Bounds on the magnetization curve of the spin-1/2 Heisenberg antiferromagnet on the hyperhoneycomb lattice, J = (1, 2/3)

Spins 1/2 sit on the infinite hyperhoneycomb lattice (the three-coordinated net (10,3)-b). Its 3D cell has four sites (A1 to A4), and A2(0,1,0) is A2 shifted by (0,1,0) cells. Each cell's six bonds form two symmetry classes:
class 1, J₁ = 1: A1–A4, A2–A3 (making dimers)
class 2, J₂ = 2/3: A1–A2, A1–A2(0,1,0), A3–A4(0,0,−1), A3–A4(1,0,−1) (making chains)
H = Σ J Sᵢ·Sⱼ − h Σ Sᶻᵢ counts each bond once, with ħ = 1. Bound the ground-state energy per site e at every h ≥ 0, and the field h* at which all spins become polarized.

Decimal bounds and ranges are rounded outwards (lower ends down, upper ends up). Gaps come from the rounded bounds.

Let c₁, c₂ be the mean of ⟨S·S⟩ over each class, and m that of ⟨Sᶻ⟩. Then e = (1/2)c₁ + (2/3)c₂ − hm. A piece with total spin T has Tᶻ ≤ T, so any rising line under its levels, plotted against T, is an operator inequality in Tᶻ. Averaged over the piece's symmetry copies, it holds for these means in any state. S₁, S₂, … are a piece's spins as listed, and a sum of spins shares its letter with its quantum number.

The bond A1–A4 has levels −3/4, 1/4 at T = 0, 1, so c₁ ≥ max[−3/4, 2m − 3/4].
The bond A1–A2 likewise gives c₂ ≥ max[−3/4, 2m − 3/4].
(a) On the three-arm star {A1, A2, A4, A2(0,1,0)}, K = S₂+S₃+S₄ and T = S₁+K give S₁·K = (1/2)T(T+1) − (1/2)K(K+1) − 3/8. Its lowest level for each T is −3/4, −5/4, 3/4 at T = 0, 1, 2, and Tᶻ averages to 4m. So
  c₁ + 2c₂ ≥ max[−5/4, 8m − 13/4].

Minimizing e under these, with c₁ ≤ 1/4, c₂ ≤ 1/4 and |m| ≤ 1/2, gives a broken line:
h | optimal c₁, c₂ | optimal m | e ≥
0 to 1/3 | −3/4, −1/4 | 0 | −13/24
1/3 to 7/3 | −5/12, −5/12 | 1/6 | −35/72 − (1/6)h
above 7/3 | 1/4, 1/4 | 1/2 | 7/24 − (1/2)h
As e is concave in h, and its slope is at least −1/2, only the corners need proof, each by a positive combination of the inequalities:
  h = 0: e = (1/6)c₁ + (1/3)(c₁ + 2c₂) ≥ −1/8 − 5/12 = −13/24
  h = 1/3: e = (1/6)(c₁ − 2m) + (1/3)(c₁ + 2c₂) ≥ −1/8 − 5/12 = −13/24
  h = 7/3: e = (1/2)(c₁ − 2m) + (2/3)(c₂ − 2m) ≥ −3/8 − 1/2 = −7/8

Trial states give upper bounds. In the cone state the spins have azimuth 0° at A1, 180° at A2, 0° at A3, 180° at A4 in every cell, and one polar angle θ. So e ≤ −(7/24) sin²θ + (7/24) cos²θ − (1/2)h cos θ, which is least at cos θ = (3/7)h, up to 1.
State 1 has each class-1 bond at its lowest level with T = Tᶻ = 0: c₁ = −3/4, c₂ = 0 and m = 0, so e ≤ −3/8.
State 2 has all spins up: c₁ = 1/4, c₂ = 1/4 and m = 1/2, so e ≤ 7/24 − (1/2)h.

The pieces are added one at a time below. Gaps are relative to 0.375, the size of the trial energy at h = 0. The last column is what the inequalities allow once e is at most the trial energy, before that is rounded.
h | e ≥ from bonds | with (a) | e ≤ | gap | m over its saturated value
0 | −0.875 | −0.542 | −0.375 (state 1) | 45% | ≤ 0.43
0.5 | −0.875 | −0.570 | −0.375 (state 1) | 52% | ≤ 0.55
1 | −0.875 | −0.653 | −0.398 (cone) | 68% | ≤ 0.72
1.5 | −0.875 | −0.737 | −0.532 (cone) | 55% | ≤ 0.83
2 | −0.875 | −0.820 | −0.720 (cone) | 27% | 0.21 to 0.93

Above h = 7/3 the lower bound equals the polarized state's energy, so h* ≤ 7/3 < 2.334. The cone is lower than that state up to h = 7/3. So h* = 7/3 exactly.